A ring of 25 squares around 1/3 of a flux quantum

· A B · · · ·
· C D E · · ·
F G H I J · ·
K L M ○ N O ·
P ○ ○ ○ ○ Q ·
R S T U V W X
Y · · · · · ·

A flux f = 1/3 threads the hole ○, and the lettered unit squares are field-free, with Neumann walls. Bound the lowest eigenvalue λ₁ of the continuum magnetic Laplacian.

Bounds, including those on the difference between two levels, are rounded outwards (lower ones down, upper ones up). Gaps and that difference come from the printed bounds.

For an upper bound, let ψ have constant modulus, and let its phase change only across the strips from the hole to the outside: P, Q, S, T, U and V of length 1; EI, JN and NO of length 2; KLM of length 3; ACGL and BDHM of length 4. They cross at right angles in L, M and N, and add like resistors, to Σ1/length = 25/3, so λ₁ ≤ (2π/3)²/(25×25/3) ≤ 0.0211.

From below, split ψ into its means on the squares and a remainder, which costs at least π². That gives 1/λ₁ ≤ 1/a + 1/π², where a is the lowest level of the squares' graph Laplacian, with the phase 2π/3 on RS. Less 0.0118, that matrix has these Gaussian pivots:

square | neighbours | diagonal | pivot
A | B C | 1.9882 | 1.988
B | A D | 1.9882 | 1.485
C | A D G | 2.9882 | 2.315
D | B C E H | 3.9882 | 2.541
E | D I | 1.9882 | 1.595
F | G K | 1.9882 | 1.988
G | C F H L | 3.9882 | 2.889
H | D G I M | 3.9882 | 2.927
I | E H J | 2.9882 | 1.768
J | I N | 1.9882 | 1.422
K | F L P | 2.9882 | 2.368
L | G K M | 2.9882 | 1.884
M | H L | 1.9882 | 0.582
N | J O | 1.9882 | 1.154
O | N Q | 1.9882 | 1.121
P | K R | 1.9882 | 1.041
Q | O W | 1.9882 | 1.062
R | P S Y | 2.9882 | 1.997
S | R T | 1.9882 | 1.487
T | S U | 1.9882 | 1.316
U | T V | 1.9882 | 1.228
V | U W | 1.9882 | 1.174
W | Q V X | 2.9882 | 1.201
X | W | 0.9882 | 0.155
Y | R | 0.9882 | 0.0014

All 25 are positive, so a > 0.0118 and λ₁ ≥ 0.0117. On Crouzeix–Raviart triangles of diameter h:

h | edges | Liu's bound | linear Ritz | gap/Ritz | time
1 | 170 | 0.0132 | 0.0163 | 19% | 30 ms
1/2 | 640 | 0.0140 | 0.0153 | 8.5% | 60 ms
1/4 | 2480 | 0.01433 | 0.01482 | 3.3% | 90 ms
1/8 | 9760 | 0.01447 | 0.01467 | 1.4% | 0.4 s

Given Liu's bound on a higher level, Lehmann–Goerisch with quartic elements encloses two.

f | graph bound | given | λ₁ | λ₂ | strips' bound
1/12 | 0.000784 | λ₃ ≥ 0.183 | 0.0009695 to 0.0009696 | 0.1124 to 0.1125 | π²/7500 ≤ 0.00132
1/6 | 0.00310 | λ₃ ≥ 0.198 | 0.003843 to 0.003844 | 0.09934 to 0.09936 | π²/1875 ≤ 0.00527
1/4 | 0.00688 | λ₃ ≥ 0.214 | 0.008490 to 0.008491 | 0.08449 to 0.08450 | 3π²/2500 ≤ 0.0119
1/3 | 0.0117 | λ₃ ≥ 0.229 | 0.01456 to 0.01457 | 0.07041 to 0.07042 | 4π²/1875 ≤ 0.0211
5/12 | 0.0170 | λ₃ ≥ 0.239 | 0.02099 to 0.02100 | 0.05895 to 0.05897 | π²/300 ≤ 0.0329
1/2 | 0.0199 | λ₃ ≥ 0.243 | 0.02438 to 0.02439 | 0.05386 to 0.05388 | 3π²/625 ≤ 0.0474

At f = 1/2 they avoid crossing by 0.0294 to 0.0295, and the lower quartic state has these probabilities, in percent and uncertified:

  · 6.9 6.8   ·   ·   ·   ·
  · 6.6 6.5 6.2   ·   ·   ·
6.0 6.2 6.2 5.6 4.6   ·   ·
5.3 5.9 6.2   ○ 3.6 2.7   ·
3.9   ○   ○   ○   ○ 1.5   ·
2.7 1.6 0.5 0.1 0.2 0.7 0.9
2.6   ·   ·   ·   ·   ·   ·